Relaxation rate of a kinetically constrained spin chain

In equilibrium the sites of an infinite chain independently hold 0 or 1, with probabilities 1/3 and 2/3. Site i is redrawn at rate 1 in the surroundings ·11 (the dot is site i), and is frozen otherwise. Bound the generator's gap Δ.

All bounds are rounded outwards (lower ones down, upper ones up). The percentage width comes from the printed bounds, as does the percentage after “at least”, which is rounded down.

Minus the generator is H = Σhᵢ, where hᵢ = g(1 − average over site i), and the rate g depends on the context, which is written with a dot for that site. A site with 11 on its right is always mobile, so that string can spread to free any site, and only constants are invariant.

On 2 free sites (in parentheses) between fixed ones, the nonzero blocks of H are
(00,01,10,11)11: [[2,−2,0,0], [−1,3,0,−2], [0,0,2,−2], [0,−1,−1,2]]/3, characteristic polynomial x(x − 1)(3x² − 6x + 2), eigenvalues 0, (3 − √3)/3, 1, (3 + √3)/3
(01,11)10: [[2,−2], [−1,1]]/3, eigenvalues 0, 1

On 3 free sites, the nonzero blocks of H are
(000,001,010,011,100,101,110,111)11: [[2,−2,0,0,0,0,0,0], [−1,3,0,−2,0,0,0,0], [0,0,2,−2,0,0,0,0], [0,−1,−1,4,0,0,0,−2], [0,0,0,0,2,−2,0,0], [0,0,0,0,−1,3,0,−2], [0,0,0,0,0,0,2,−2], [0,0,0,−1,0,−1,−1,3]]/3, characteristic polynomial x(x − 1)(3x² − 6x + 2)(27x⁴ − 108x³ + 135x² − 60x + 8), eigenvalues 0, 0.238, (3 − √3)/3, 0.508, 1, …
(001,011,101,111)10: [[2,−2,0,0], [−1,3,0,−2], [0,0,2,−2], [0,−1,−1,2]]/3, characteristic polynomial x(x − 1)(3x² − 6x + 2), eigenvalues 0, (3 − √3)/3, 1, (3 + √3)/3
(011,111)00 (and 1 more with this spectrum): [[2,−2], [−1,1]]/3, eigenvalues 0, 1

Upper bounds. A test function Σₓe^(ikx)uₓ gives Δ ≤ f/S, its Dirichlet form over its variance, per site. Below, [w] is 1 where the string w occurs and 0 elsewhere. For u = [000000] at k = 0, f sums probability × rate × |change|² over one direction of each move that contributes: 00000(1→0)11 8/6561 × 1/3 × 1. S is the Fourier sum of the covariances at all distances, and both come from unrounded values. The best few distinct bounds from each length of string, with k the best multiple of π/2 or π/3 for each u:
u | mean | covariance at distance 0, 1, … | k | S | f | Δ ≤
[0] | 1/3 | 2/9 | 0 | 2/9 | 8/81 | 4/9
[00] | 1/9 | 8/81, 2/81 | 0 | 4/27 | 8/243 | 2/9
[10] | 2/9 | 14/81, −4/81 | π | 22/81 | 16/243 | 8/33
[000] | 1/27 | 26/729, 8/729, 2/729 | 0 | 46/729 | 8/729 | 4/23
[010] | 2/27 | 50/729, −4/729, 8/729 | π | 74/729 | 16/729 | 8/37
[0000] | 1/81 | 80/6561, 26/6561, 8/6561, 2/6561 | 0 | 152/6561 | 8/2187 | 3/19
[00000] | 1/243 | 242/59049, 80/59049, 26/59049, 8/59049, … | 0 | 158/19683 | 8/6561 | 12/79
[000000] | 1/729 | 0.00137, 0.000455, 80/531441, 26/531441, … | 0 | 1444/531441 | 8/19683 | 54/361
Optimizing u on 2, 3, 7, 9 sites (2, 4, 64, 256 parameters, 0.2 s) gives Δ ≤ 2/9, 0.160, 0.0756, 0.0631.

Lower bounds. Let εₘ be the least nonzero level of m consecutive terms with the worst fixed boundary. Terms more than 2 apart commute, so their products are ≥ 0, and ‖h‖ ≤ 1. Squaring the block and adding its translates, as Knabe did, then gives Δ ≥ (mεₘ − 2²)/(m − 2), which no length below makes positive. More flexibly, a semidefinite program makes Σᵢⱼhᵢhⱼ/(m − |i − j|) − γΣhᵢ/m + Y⊗1 − 1⊗Y ≥ 0 on the block, where Y acts on the excited states of m − 1 terms, within each class of strings that they connect. Over all translates Y cancels and only distant products are missing, so H² ≥ γH and Δ ≥ γ.
m | largest matrix | εₘ ≥ | that boundary | unknowns in Y | γ | seconds
3 | 8 | 0.2378 | …11 | 7 | fails (≈ −0.38) | <0.01
4 | 16 | 0.1572 | …11 | 36 | fails (≈ −0.13) | 0.01
5 | 32 | 0.1204 | …11 | 163 | fails (≈ −0.025) | 0.03
6 | 64 | 0.0988 | …11 | 695 | fails (≈ −0.0014) | 0.2
7 | 128 | 0.0847 | …11 | 2874 | 0.0125 | 5
8 | 256 | 0.0749 | …11 | – | not run | 0.05
9 | 512 | 0.0679 | …11 | – | not run | 0.3

What mattered at m = 7. Each version of that inequality is limited by a worst block state (uncertified), whose products at distance 0, 1, … add up to about the best γ, in units of its energy. With Y = 0 it has 14, 9, 24, 16, 21, 9, 7% of its energy on successive terms, whereas Y forces equal shares.
version | products by distance | γ
Y = 0 | 1.000, −0.422, −0.828, 0.076, 0.030, 0.004, 0.001 | none
no products beyond distance 2 | 1.000, −0.424, −0.763 | none
full | 1.0000, −0.4214, −0.6695, 0.0689, 0.0270, 0.0054, 0.0021 | 0.0125

So 0.0125 ≤ Δ ≤ 0.0631, a width of 80% of the upper bound. The level ε₉ exceeds Δ by at least 7.6%.